Barta and Temple with polynomials for a Coulomb-plus-linear potential in a disc

(a) A particle in the unit disc, with ψ = 0 on the boundary, has H = −∇² + V with V = 1/r − 20r (ħ²/2m = 1). E₀ is its lowest energy with angular momentum ℓ = 1. Enclose E₀.
(b) As in (a), with V = 2/r − 20r.

Bounds are rounded outwards (lower ones down, upper ones up), the second level without V is rounded down, and energy variances are rounded up. Gaps and percentages come from the rounded numbers as printed.

(a) Writing ψ = re^(iθ)f(r) makes f a radial function in 4 dimensions, with ∇²f = f″ + 3f′/r and weight r³.

If f > 0 inside, Barta's inequality gives E₀ ≥ inf U, where U = Hf/f.

For f = (1 − r)(1 + r) = 1 − r², Hf = 1/r + 8 − 21r + 20r³, and
  r(1 − r)(1 + r)(U − 2) = 1 + 6r − 21r² + 2r³ + 20r⁴ = r(r − 3/5)²(26 + 20r) + 3(r − 14/25)² + 37/625 ≥ 0
so E₀ ≥ 2.

For f = (1 − r)(1 + r − r²/2) = 1 − 3r²/2 + r³/2, Hf = 1/r + 12 − 29r + r²/2 + 30r³ − 10r⁴, and
  r(1 − r)(2 + 2r − r²)(U − 5/2) = 2 + 19r − 58r² + 17r³/2 + 115r⁴/2 − 20r⁵ = r(r − 2/3)²[r(185/6 − 20r) + 117/2] + (49/8)(r − 4/7)² + 37r²/216 ≥ 0
so E₀ ≥ 5/2 = 2.5.

Without V the second level of this sector is j² > 49, with j the second zero of the Bessel function of order 1. As
  r(V + 19) = 1 + 19r − 20r² = (1 − r)(1 + 20r) ≥ 0
H's second level is E₁ ≥ 49 − 19 = 30 = ρ. If E₁ ≥ ρ, then (H − E₀)(H − ρ) ≥ 0, so a state of mean energy η < ρ and variance σ² gives Temple's bounds η − σ²/(ρ − η) ≤ E₀ ≤ η.

For f = 1 + 3r/2 − 9r²/2 + 2r³, (H − 5)f = −7/(2r) + 65/2 − 62r − 11r²/2 + 80r³ − 40r⁴. Averaging over the normalized measure, ⟨rⁿ⟩ = 4/(n + 4). Then
  ‖f‖² = ⟨1 + 3r − 27r²/4 − 19r³/2 + 105r⁴/4 − 18r⁵ + 4r⁶⟩ = 1 + 12/5 − 9/2 − 38/7 + 105/8 − 8 + 8/5 = 11/56
  (f, (H − 5)f) = ⟨−7/(2r) + 109/4 + 5r/2 − 1007r²/4 + 1663r³/4 − 77r⁴/4 − 431r⁵ + 340r⁶ − 80r⁷⟩ = −14/3 + 109/4 + 2 − 1007/6 + 1663/7 − 77/8 − 1724/9 + 136 − 320/11 = 277/5544
  ‖(H − 5)f‖² = ⟨49/(4r²) − 455/(2r) + 5961/4 − 7983r/2 + 5853r²/2 + 6162r³ − 49959r⁴/4 + 4080r⁵ + 6840r⁶ − 6400r⁷ + 1600r⁸⟩ = 49/2 − 910/3 + 5961/4 − 15966/5 + 1951 + 24648/7 − 49959/8 + 5440/3 + 2736 − 25600/11 + 1600/3 = 8117/9240
so η = 5 + (277/5544)/(11/56) = 5722/1089 and σ² = (8117/9240)/(11/56) − (277/1089)² < 4.41. Thus E₀ ≥ 5722/1089 − 4.41/(30 − 5722/1089) > 5.076.

So 5.076 ≤ E₀ ≤ 5.255, a gap of 1.2% of the kinetic energy (15.1). Numerically (uncertified) E₀ ≈ 5.2114. On the same scale the lower bounds 2.000, 2.500 and 5.076 miss it by 21%, 18% and 0.90%, and the upper by 0.29%.

(b) For f = (1 − r)(1 + r) = 1 − r², Hf = 2/r + 8 − 22r + 20r³, and
  r(1 − r)(1 + r)(U − 7/2) = 2 + 9r/2 − 22r² + 7r³/2 + 20r⁴ = r(r − 3/5)²(55/2 + 20r) + (19/5)(r − 27/38)² + 31/380 ≥ 0
so E₀ ≥ 7/2 = 3.5.

For f = (1 − r)(1 + 3r/2 − r²) = 1 + r/2 − 5r²/2 + r³, Hf = 1/(2r) + 21 − 40r − 8r² + 50r³ − 20r⁴, and
  r(2 − r)(1 − r)(1 + 2r)(U − 13/3) = 1 + 100r/3 − 253r²/3 + 17r³/3 + 274r⁴/3 − 40r⁵ = (r − 7/10)²[r(1 − r)(14/3 + 40r) + 1051r/15 + 49/50] + 2(r − 1/2)² + 99/5000 + 43r/500 ≥ 0
so E₀ ≥ 13/3 > 4.33.

As
  r(V + 18) = 2 + 18r − 20r² = (1 − r)(2 + 20r) ≥ 0
H's second level is E₁ ≥ 49 − 18 = 31 = ρ.

For f = 1 − r, (H − 8)f = 5/r − 10 − 12r + 20r². Averaging over the normalized measure, ⟨rⁿ⟩ = 4/(n + 4). Then
  ‖f‖² = ⟨1 − 2r + r²⟩ = 1 − 8/5 + 2/3 = 1/15
  (f, (H − 8)f) = ⟨5/r − 15 − 2r + 32r² − 20r³⟩ = 20/3 − 15 − 8/5 + 64/3 − 80/7 = −1/35
  ‖(H − 8)f‖² = ⟨25/r² − 100/r − 20 + 440r − 256r² − 480r³ + 400r⁴⟩ = 50 − 400/3 − 20 + 352 − 512/3 − 1920/7 + 200 = 26/7
so η = 8 + (−1/35)/(1/15) = 53/7 and σ² = (26/7)/(1/15) − (3/7)² = 2721/49. Thus E₀ ≥ 53/7 − (2721/49)/(31 − 53/7) = 853/164 > 5.20.

So 5.20 ≤ E₀ ≤ 7.58, a gap of 16% of the kinetic energy (15.3). Numerically (uncertified) E₀ ≈ 7.079. On the same scale the lower bounds 3.50, 4.33 and 5.20 miss it by 23%, 18% and 12%, and the upper by 3.3%.